# A lower bound from separate bonds, with squares for the couplings between them: two C–H σ bonds and one lone pair of diazirine with its C–H4 and C–H5 bonds stretched to 1.30 Å

Diazirine (CH₂N₂, SMILES C1N=N1, with its heavy atoms numbered from the left), with its C–H4 and C–H5 bonds stretched from 1.08 to 1.30 Å. We keep 6 electrons in 5 atom-centred combinations of RHF/def2-SVP orbitals, and freeze the other 16. They are 1 = sp(N3), 2 = sp(C→H4), 3 = s(H4), 4 = sp(C→H5), 5 = s(H5). Only the Coulomb integrals (pp|qq) and the larger exchange integrals (pq|pq) are kept, and the mean field of the others is included in h. Off-diagonal elements of h that are smaller than 20 millihartree are dropped.

H = Σ h_pq E_pq + ½ Σ (pq|rs) (E_pq E_rs − δ_qr E_ps), where E_pq = a†_p↑ a_q↑ + a†_p↓ a_q↓. It is defined by these rounded integrals, in units of 5 millihartree, with h_pq = h_qp and (pq|rs) = (qp|rs) = (rs|pq). Any others are zero.
h11 = −486, h22 = −496, h33 = −372, h44 = −496, h55 = −372, h23 = −60, h24 = −20, h35 = −9, h45 = −60
(11|11) = 154, (11|22) = 55, (11|33) = 40, (11|44) = 55, (11|55) = 40, (22|22) = 158, (22|33) = 91, (22|44) = 120, (22|55) = 65, (33|33) = 149, (33|44) = 65, (33|55) = 44, (44|44) = 158, (44|55) = 91, (55|55) = 149
(24|24) = 10

Proved bounds are rounded outwards, the gaps between them come from the printed numbers, and a number after “at most” is rounded up. Means, estimates and other approximate numbers below are rounded one at a time, so a list of them can miss its exact total in the last digit, and one that shows as zero may just be small. The bounds and gains that are used to compare choices come from unrounded coefficients, so a proof with rounded ones can differ from them. Choices that are combined are tuned again together, so their gains do not simply add.

The aim is to bound the lowest energy E of 6 electrons from below, while solving nothing larger than two orbitals. Write E12 for E_pq with p = 1 and q = 2, n1 = E11, T12 = E12 + E21, d1 = n1 (n1 − 1)/2 for double occupation, and |X|² = X†X.

An exchange integral K = (pq|pq) contributes −½ K n_p n_q − 2K S_p·S_q + K P_pq to H, where S_p is the spin in orbital p and P_pq = (E_pq² + E_qp²)/2 moves a pair. Between fragments, count its first term as part of the Coulomb repulsion.

## Choosing the fragments

Keep together pairs of orbitals that form bonds in the Hartree–Fock state, and give each fragment the number of electrons that it has there, rounded:
A: orbital 1, with two electrons
B: orbitals 2 and 3, joined by h23 = −60, with two electrons
C: orbitals 4 and 5, joined by h45 = −60, with two electrons
Solving each bond in the mean field of the rest gives occupations near m = (2, 1.1, 0.9, 1.1, 0.9). The potential that these put on each orbital from the other fragments is (193, 295, 191.1, 295, 191.1). Measure each fragment's excess of electrons Q, and each bond's dipole D, from them:
QA = n1 − 2, QB = n2 + n3 − 2, QC = n4 + n5 − 2
DB = (n2 − n3)/2 − 0.1, DC = (n4 − n5)/2 − 0.1

Then, with the mean field's double counting as the constant,
H = −689.49 + HA + HB + HC + W − 20 T24 − 9 T35 − 20 S2·S4 + 10 P24
HA = −293 n1 + 154 d1
HB = −201 n2 − 180.9 n3 + 158 d2 + 149 d3 + 91 n2 n3 − 60 T23
HC = −201 n4 − 180.9 n5 + 158 d4 + 149 d5 + 91 n4 n5 − 60 T45
W = 47.5 QA QB + 47.5 QA QC + 15 QA DB + 15 QA DC + 72.25 QB QC + 35.5 QB DC + 35.5 QC DB + 29 DB DC

## A trial state

Each bond's lowest singlet comes from a 3 × 3 matrix. With the electrons created in the order of their orbitals, up before down, the fragments' states are close to
φA = |2⟩, with ⟨HA⟩ ≈ −432.00
φB = 43|20⟩ + 50|↑↓⟩ − 50|↓↑⟩ + 35|02⟩, with ⟨HB⟩ ≈ −384.24 and ⟨DB²⟩ ≈ 0.38
φC = 43|20⟩ + 50|↑↓⟩ − 50|↓↑⟩ + 35|02⟩, with ⟨HC⟩ ≈ −384.24 and ⟨DC²⟩ ≈ 0.38
From the unrounded means, their product Φ has an energy of about −1889.95. Mixing in a little of what the couplings do to it, in amounts that are tuned numerically with the whole of H, gives
ψ = (1 − 0.09 DB DC + 0.06 E24 + 0.02 E25 + 0.02 E35 + 0.06 E42 + 0.02 E43 + 0.02 E53) Φ
and summing exactly over its determinants shows that E ≤ −1891.18.

## A first bound

Each T lies between −2 and 2, so the hops between fragments contribute at least −58. Each P_pq − 2 S_p·S_q is at least −1, as its two parts act on different occupations, so the exchange contributes at least −10. W has only cross terms, and since 2xy ≥ −x² − y², it becomes a sum of squares once enough of each Q² and D² is added. What is added is subtracted from that fragment's Hamiltonian. The amounts are tuned numerically. A Q² costs nothing so long as the fragment still prefers its own number of electrons, but a D² costs its mean value, so the tuning keeps those small.

Completing squares exactly, with the last Q eliminated, confirms that
W + 0.1 QA² + 85.7 QB² + 85.7 QC² + 20.9 DB² + 20.9 DC² ≥ 0.
Subtract from each fragment's Hamiltonian all the terms that were added for it to complete squares, and also μQ, with μ = −23, which changes nothing as the Q add up to zero. Its lowest levels with each number of electrons, rounded down, are then these.

| fragment | 0 | 1 | 2 | 3 | 4 |
| --- | --- | --- | --- | --- | --- |
| A | −46.40 | −316.10 | −432.00 | none | none |
| B | −389.01 | −365.61 | −392.48 | −365.59 | −389.81 |
| C | −389.01 | −365.61 | −392.48 | −365.59 | −389.81 |

Adding the lowest of each gives E ≥ −689.49 − 58 − 10 − 432 − 392.48 − 392.48 = −1974.45.

The lower bound is at most 83.27 below the upper bound. Evaluating each nonnegative part in ψ shows where that slack lies.

| part | slack |
| --- | --- |
| the bound on the hops | 56.62 |
| the bound on the exchange | 10.02 |
| the quadratic form | 15.28 |
| fragment A, above its lowest level | 0.00 |
| fragment B, above its lowest level | 0.67 |
| fragment C, above its lowest level | 0.67 |
| rounding of the total and of the rows above | 0.01 |

## What to improve

The couplings lower the energy from Φ to ψ by only about 1.23, as they act at second order, while this bound pays for them at first order. The cure is to use squares whose large part gives zero on Φ.

For the hops, it may help to use each bond's bonding and antibonding orbitals, which are nearly full and nearly empty unless the bond is stretched. Name them after the bond, with a star for antibonding. Before normalizing, simple ones are
B = (1, 1) and B* = (1, −1) on orbitals 2 and 3, with ⟨nB*⟩ ≈ 0.03 in φB
C = (1, 1) and C* = (1, −1) on orbitals 4 and 5, with ⟨nC*⟩ ≈ 0.03 in φC
Between the normalized orbitals, the hops are
−14.5 T(B, C) − 5.5 T(B, C*) − 5.5 T(B*, C) − 14.5 T(B*, C*)

With the best coefficients, better squares would gain this much (computed, not proved).

| better squares for | gain |
| --- | --- |
| the hops as they stand | 28.63 |
| the hops in terms of bonding and antibonding orbitals | 50.49 |
| the exchange | 7.51 |
| the dipoles | 15.46 |

Combined with the exchange and the dipoles, the two ways of treating the hops would gain about 59.29 and 74.52 in all, when tuned together. Treat the hops in terms of bonding and antibonding orbitals, the exchange and the dipoles.

Besides rounding, two things can make a proof fall short: its tuning leaves safety margins, and it doesn't split a coupling between two fragments if either unrounded part would be under a fifth of it.

## Squares for the hops that Pauli's principle blocks

A hop τ T between two nearly full orbitals p and q can hardly act. Summing over spin, |α a_p† − τ a_q†|²/α = τ T_pq + α (2 − n_p) + (τ²/α)(2 − n_q), in which both new terms nearly vanish on Φ. Between two nearly empty orbitals, use |α a_p + τ a_q|²/α in the same way. With α tuned, and rounding up,
−14.5 T(B, C) + 14.5(2 − nB) + 14.5(2 − nC) ≥ 0
−14.5 T(B*, C*) + 14.5 nB* + 14.5 nC* ≥ 0

## Squares for the charge transfer

Let [Q > 0] and [Q < 0] project on too many and too few electrons in the fragment of orbital p. Removing an electron from p either starts from Q > 0 or ends at Q < 0, so, summing over spin,
|α a_p [Q > 0] + τ a_q|²/α + |α′ a_p† [Q < 0] − τ a_q†|²/α′ = τ T_pq + α n_p [Q > 0] + (τ²/α) n_q + α′ (2 − n_p) [Q < 0] + (τ²/α′)(2 − n_q).
The terms with α and α′ act only on ionized fragments, whose levels have room to come down. A hop's coefficient can be split into a part τ for each of its ends, to use the room in both fragments. With tuned values, and rounding up,
−2 T(B, C*) + 3.6 nB [QB > 0] + 1.12 nC* + 17(2 − nB) [QB < 0] + 0.24(2 − nC*) ≥ 0
−3.5 T(B, C*) + 31 nC* [QC > 0] + 0.4 nB + 6.5(2 − nC*) [QC < 0] + 1.89(2 − nB) ≥ 0
−3.5 T(B*, C) + 31 nB* [QB > 0] + 0.4 nC + 6.5(2 − nB*) [QB < 0] + 1.89(2 − nC) ≥ 0
−2 T(B*, C) + 3.6 nC [QC > 0] + 1.12 nB* + 17(2 − nC) [QC < 0] + 0.24(2 − nB*) ≥ 0

## Squares for the exchange

The spin S_p of one orbital in a bond turns the bond's singlet into its triplet. So does the anti-Hermitian spin current S_pq − S_qp, where S_pq = ½ a_p† σ a_q with σ the Pauli matrices. A combination Y of the two annihilates the singlet if, apart from its sign, the current's coefficient is the covalent amplitude divided by the sum of the ionic ones. Rounding that gives
Y2 = S2 − 0.64(S23 − S32)
Y4 = S4 − 0.64(S45 − S54)

For a spin S_r in another fragment, summing over components, |α Y_p + ½ τ S_r|²/α = τ S_p·S_r + α |Y_p|² + (τ²/4α) S_r², and α can grow until an excited level of p's fragment comes down to its ground state. With tuned values, and rounding up,
−10 S2·S4 + 19|Y2|² + 1.32 S4² ≥ 0
−10 S2·S4 + 19|Y4|² + 1.32 S2² ≥ 0

Removing a pair from orbital p, with b_p = a_p↓ a_p↑, either starts from Q > 0 in its fragment or ends at Q < −1. With brackets for the projectors on these, and e_p = 1 − n_p + d_p for an empty orbital, the squares |α b_p [Q > 0] + τ b_q|²/α + |α′ b_p† [Q < −1] + τ b_q†|²/α′ give, after rounding up,
5 P24 + 16 d2 [QB > 0] + 1.57 d4 + 50 e2 [QB < −1] + 0.5 e4 ≥ 0
5 P24 + 16 d4 [QC > 0] + 1.57 d2 + 50 e4 [QC < −1] + 0.5 e2 ≥ 0

## Squares for the dispersion

Give half of each product of two dipoles to each of its bonds. The terms of W with a dipole are then Σ D V, where the fields are
VB = 15 QA + 35.5 QC + 14.5 DC
VC = 15 QA + 35.5 QB + 14.5 DB
D doesn't vanish on a bond's state φ, but the anti-Hermitian current E_pq − E_qp excites φ in nearly the same way. So R = D + y (E_pq − E_qp) nearly annihilates it, when y minimizes the length of Rφ:
RB = DB − 0.39(E23 − E32), with ⟨|RB|²⟩ ≈ 0.001 in φB
RC = DC − 0.39(E45 − E54), with ⟨|RC|²⟩ ≈ 0.001 in φC
The current drops out of the cross term of the square w |R + V/2w|² = w |R|² + D V + V²/4w, because it commutes with V. That replaces D V by −V²/4w, a polarization energy, and subtracts w |R|² from the bond's Hamiltonian. So w can grow until that brings one of the bond's other levels down to φ. Tuning all the coefficients together gives w = 49.1 for B and w = 49.1 for C. What is left of W is its terms with two Q, which we call W′.

## The improved bound

Completing squares exactly, with the last Q eliminated, confirms that
W′ − VB²/196.4 − VC²/196.4 + 5.1 QA² + 49.1 QB² + 49.1 QC² + 2.2 DB² + 2.2 DC² ≥ 0.
Subtract from each fragment's Hamiltonian all the terms that were added for it to complete squares, and also μQ, with μ = −29, which changes nothing as the Q add up to zero. Its lowest levels with each number of electrons, rounded down, are then these.

| fragment | 0 | 1 | 2 | 3 | 4 |
| --- | --- | --- | --- | --- | --- |
| A | −78.40 | −327.10 | −432.00 | none | none |
| B | −385.68 | −388.13 | −389.27 | −387.58 | −350.53 |
| C | −385.68 | −388.13 | −389.27 | −387.58 | −350.53 |

Adding the lowest of each gives E ≥ −689.49 − 432 − 389.27 − 389.27 = −1900.03.

The lower bound is at most 8.85 below the upper bound. Evaluating each nonnegative part in ψ shows where that slack lies.

| part | slack |
| --- | --- |
| the squares for T(B, C) | 1.12 |
| the squares for T(B, C*) | 0.86 |
| the squares for T(B*, C) | 0.86 |
| the squares for T(B*, C*) | 0.90 |
| the squares for S2·S4 | 1.24 |
| the squares for P24 | 0.93 |
| the square with RB | 0.19 |
| the square with RC | 0.19 |
| the quadratic form | 0.89 |
| fragment A, above its lowest level | 0.00 |
| fragment B, above its lowest level | 0.83 |
| fragment C, above its lowest level | 0.83 |
| rounding of the total and of the rows above | 0.01 |

## Result

So −1900.03 ≤ E ≤ −1891.18 is proved for this Hamiltonian. The window is 8.85 wide (about 44 millihartree). Diagonalizing in floating point gives E ≈ −1891.35, which isn't part of the proof.

# The same method for 6 electrons in 5 orbitals of diaminocarbene with the three bonds at N3 each 8° out of plane

Diaminocarbene (CH₄N₂, SMILES N[C]N, with its heavy atoms numbered from the left), with the three bonds at N3 each 8° out of plane. Bond lengths in Å: N1–C 1.33; N3–H6 1.02. We keep 6 electrons in 5 atom-centred combinations of RHF/6-31G* orbitals, and freeze the other 18. They are 1 = sp(N3→H6), 2 = s(H6), 3 = p(N3), 4 = p(N1), 5 = p(C). Only the Coulomb integrals (pp|qq) and the larger exchange integrals (pq|pq) are kept, and the mean field of the others is included in h. Off-diagonal elements of h that are smaller than 20 millihartree are dropped.

H = Σ h_pq E_pq + ½ Σ (pq|rs) (E_pq E_rs − δ_qr E_ps), where E_pq = a†_p↑ a_q↑ + a†_p↓ a_q↓. It is defined by these rounded integrals, in units of 5 millihartree, with h_pq = h_qp and (pq|rs) = (qp|rs) = (rs|pq). Any others are zero.
h11 = −590, h22 = −417, h33 = −528, h44 = −389, h55 = −365, h12 = −87, h13 = 7, h15 = −4, h23 = 6, h35 = −29, h45 = −30
(11|11) = 189, (11|22) = 105, (11|33) = 137, (11|44) = 46, (11|55) = 65, (22|22) = 157, (22|33) = 79, (22|44) = 42, (22|55) = 48, (33|33) = 139, (33|44) = 45, (33|55) = 68, (44|44) = 136, (44|55) = 68, (55|55) = 127
(13|13) = 13

The aim is to bound the lowest energy E of 6 electrons from below, while solving nothing larger than two orbitals.

## Choosing the fragments

Keep together pairs of orbitals that form bonds in the Hartree–Fock state, and give each fragment the number of electrons that it has there, rounded:
A: orbitals 1 and 2, joined by h12 = −87, with two electrons
B: orbital 3, with two electrons
C: orbitals 4 and 5, joined by h45 = −30, with two electrons
Solving each bond in the mean field of the rest gives occupations near m = (1.2, 0.8, 2, 1.6, 0.4). The potential that these put on each orbital from the other fragments is (360.6, 244.4, 319, 178.8, 252.4). Measure each fragment's excess of electrons Q, and each bond's dipole D, from them:
QA = n1 + n2 − 2, QB = n3 − 2, QC = n4 + n5 − 2
DA = (n1 − n2)/2 − 0.2, DC = (n4 − n5)/2 − 0.6

Then, with the mean field's double counting as the constant,
H = −826.64 + HA + HB + HC + W + 7 T13 − 4 T15 + 6 T23 − 29 T35 − 26 S1·S3 + 13 P13
HA = −229.4 n1 − 172.6 n2 + 189 d1 + 157 d2 + 105 n1 n2 − 87 T12
HB = −209 n3 + 139 d3
HC = −210.2 n4 − 112.6 n5 + 136 d4 + 127 d5 + 68 n4 n5 − 30 T45
W = 104.75 QA QB + 50.25 QA QC − 12.5 QA DC + 56.5 QB QC + 51.5 QB DA − 23 QB DC + 10.5 QC DA − 13 DA DC

## A trial state

Each bond's lowest singlet comes from a 3 × 3 matrix. With the electrons created in the order of their orbitals, up before down, the fragments' states are close to
φA = 50|20⟩ + 50|↑↓⟩ − 50|↓↑⟩ + 34|02⟩, with ⟨HA⟩ ≈ −443.47 and ⟨DA²⟩ ≈ 0.40
φB = |2⟩, with ⟨HB⟩ ≈ −279.00
φC = 50|20⟩ + 28|↑↓⟩ − 28|↓↑⟩ + 8|02⟩, with ⟨HC⟩ ≈ −317.45 and ⟨DC²⟩ ≈ 0.27
From the unrounded means, their product Φ has an energy of about −1866.56. Mixing in a little of what the couplings do to it, in amounts that are tuned numerically with the whole of H, gives
ψ = (1 + 0.03 DA DC − 0.01 E23 − 0.19 E43 + 0.02 E51 + 0.02 E52 + 0.28 E53) Φ
and summing exactly over its determinants shows that E ≤ −1884.47.

## A first bound

Each T lies between −2 and 2, so the hops between fragments contribute at least −92. Each P_pq − 2 S_p·S_q is at least −1, as its two parts act on different occupations, so the exchange contributes at least −13.

Completing squares exactly, with the last Q eliminated, confirms that
W + 81.1 QA² + 89.8 QB² + 0.1 QC² + 13.7 DA² + 5.9 DC² ≥ 0.
Subtract from each fragment's Hamiltonian all the terms that were added for it to complete squares, and also μQ, with μ = 42, which changes nothing as the Q add up to zero. Its lowest levels with each number of electrons, rounded down, are then these.

| fragment | 0 | 1 | 2 | 3 | 4 |
| --- | --- | --- | --- | --- | --- |
| A | −240.95 | −334.78 | −449.10 | −434.61 | −446.95 |
| B | −275.20 | −256.80 | −279.00 | none | none |
| C | 81.47 | −177.40 | −319.06 | −313.01 | −197.13 |

Adding the lowest of each gives E ≥ −826.64 − 92 − 13 − 449.1 − 279 − 319.06 = −1978.8.

The lower bound is at most 94.33 below the upper bound.

| part | slack |
| --- | --- |
| the bound on the hops | 63.36 |
| the bound on the exchange | 13.00 |
| the quadratic form | 12.19 |
| fragment A, above its lowest level | 0.28 |
| fragment B, above its lowest level | 4.05 |
| fragment C, above its lowest level | 1.45 |

## What to improve

The couplings lower the energy from Φ to ψ by only about 17.91, as they act at second order, while this bound pays for them at first order.

For the hops, it may help to use each bond's bonding and antibonding orbitals, which are nearly full and nearly empty unless the bond is stretched. Before normalizing, simple ones are
A = (4, 3) and A* = (3, −4) on orbitals 1 and 2, with ⟨nA*⟩ ≈ 0.02 in φA
C = (2, 1) and C* = (1, −2) on orbitals 4 and 5, with ⟨nC*⟩ ≈ 0.02 in φC
Between the normalized orbitals, the hops are
9.2 T(A, 3) − 0.6 T(A*, 3) − (16/√125) T(A, C) + (32/√125) T(A, C*) − (12/√125) T(A*, C) + (24/√125) T(A*, C*) − (29/√5) T(3, C) + (58/√5) T(3, C*)

With the best coefficients, better squares would gain this much (computed, not proved).

| better squares for | gain |
| --- | --- |
| the hops as they stand | 42.17 |
| the hops in terms of bonding and antibonding orbitals | 52.82 |
| the exchange | 11.81 |
| the dipoles | 6.26 |

Combined with the exchange and the dipoles, the two ways of treating the hops would gain about 68.62 and 76.94 in all, when tuned together. Treat the hops in terms of bonding and antibonding orbitals, the exchange and the dipoles.

## Squares for the hops that Pauli's principle blocks

With α tuned, and rounding up,
9.2 T(A, 3) + 22.5(2 − nA) + 3.77(2 − n3) ≥ 0
−(16/√125) T(A, C) + 1.4(2 − nA) + 1.47(2 − nC) ≥ 0
(24/√125) T(A*, C*) + 3 nA* + 1.54 nC* ≥ 0
−(29/√5) T(3, C) + 5.38(2 − n3) + 31.3(2 − nC) ≥ 0

## Squares for the charge transfer

With tuned values, and rounding up,
−0.6 T(A*, 3) + 1.9 nA* [QA > 0] + 0.19 n3 + 11(2 − nA*) [QA < 0] + 0.04(2 − n3) ≥ 0
(32/√125) T(A, C*) + 3.7 nA [QA > 0] + 2.22 nC* + 84(2 − nA) [QA < 0] + 0.1(2 − nC*) ≥ 0
−(12/√125) T(A*, C) + 0.61 nC [QC > 0] + 1.9 nA* + 77(2 − nC) [QC < 0] + 0.02(2 − nA*) ≥ 0
(58/√5) T(3, C*) + 46.5(2 − n3) [QB < 0] + 14.47(2 − nC*) ≥ 0

## Squares for the exchange

The spin S_p of one orbital in a bond turns the bond's singlet into its triplet. So does the anti-Hermitian spin current S_pq − S_qp, where S_pq = ½ a_p† σ a_q with σ the Pauli matrices. A combination Y of the two annihilates the singlet if, apart from its sign, the current's coefficient is the covalent amplitude divided by the sum of the ionic ones. Rounding that gives
Y1 = S1 − 0.6(S12 − S21)

The spin of a filled or empty orbital gives zero on Φ as it is, so there Y_p = S_p. With tuned values, and rounding up,
−26 S1·S3 + 29.8|Y1|² + 5.68 S3² ≥ 0

Removing a pair from orbital p, with b_p = a_p↓ a_p↑, either starts from Q > 0 in its fragment or ends at Q < −1. With brackets for the projectors on these, and e_p = 1 − n_p + d_p for an empty orbital, the squares |α b_p [Q > 0] + τ b_q|²/α + |α′ b_p† [Q < −1] + τ b_q†|²/α′ give
4 P13 + 14 d1 [QA > 0] + 1.15 d3 + 104 e1 [QA < −1] + 0.16 e3 ≥ 0
9 P13 + 14.2 e3 [QB < −1] + 5.71 e1 ≥ 0

## Squares for the dispersion

The terms of W with a dipole are then Σ D V, where the fields are
VA = 51.5 QB + 10.5 QC − 6.5 DC
VC = −12.5 QA − 23 QB − 6.5 DA
D doesn't vanish on a bond's state φ, but the anti-Hermitian current E_pq − E_qp excites φ in nearly the same way. So R = D + y (E_pq − E_qp) nearly annihilates it, when y minimizes the length of Rφ:
RA = DA − 0.41(E12 − E21), with ⟨|RA|²⟩ ≈ 0.003 in φA
RC = DC − 0.33(E45 − E54), with ⟨|RC|²⟩ ≈ 0.013 in φC
Tuning all the coefficients together gives w = 75.4 for A and w = 36.6 for C.

## The improved bound

Completing squares exactly, with the last Q eliminated, confirms that
W′ − VA²/301.6 − VC²/146.4 + 50.1 QA² + 65.3 QB² + 2 QC² + 1.4 DA² + 1.8 DC² ≥ 0.
Subtract from each fragment's Hamiltonian all the terms that were added for it to complete squares, and also μQ, with μ = 55, which changes nothing as the Q add up to zero. Its lowest levels with each number of electrons, rounded down, are then these.

| fragment | 0 | 1 | 2 | 3 | 4 |
| --- | --- | --- | --- | --- | --- |
| A | −441.03 | −443.38 | −446.89 | −445.65 | −386.48 |
| B | −276.94 | −279.44 | −280.53 | none | none |
| C | −160.51 | −346.22 | −349.14 | −348.91 | −251.17 |

Adding the lowest of each gives E ≥ −826.64 − 446.89 − 280.53 − 349.14 = −1903.2.

The lower bound is at most 18.73 below the upper bound.

| part | slack |
| --- | --- |
| the squares for T(A, 3) | 1.04 |
| the squares for T(A*, 3) | 0.36 |
| the squares for T(A, C) | 0.06 |
| the squares for T(A, C*) | 0.47 |
| the squares for T(A*, C) | 0.31 |
| the squares for T(A*, C*) | 0.37 |
| the squares for T(3, C) | 1.45 |
| the squares for T(3, C*) | 6.39 |
| the squares for S1·S3 | 0.79 |
| the squares for P13 | 1.71 |
| the square with RA | 1.47 |
| the square with RC | 0.49 |
| the quadratic form | 1.26 |
| fragment A, above its lowest level | 1.14 |
| fragment B, above its lowest level | 0.20 |
| fragment C, above its lowest level | 1.22 |

## Result

So −1903.20 ≤ E ≤ −1884.47 is proved for this Hamiltonian. The window is 18.73 wide (about 94 millihartree). Diagonalizing in floating point gives E ≈ −1886.89, which isn't part of the proof.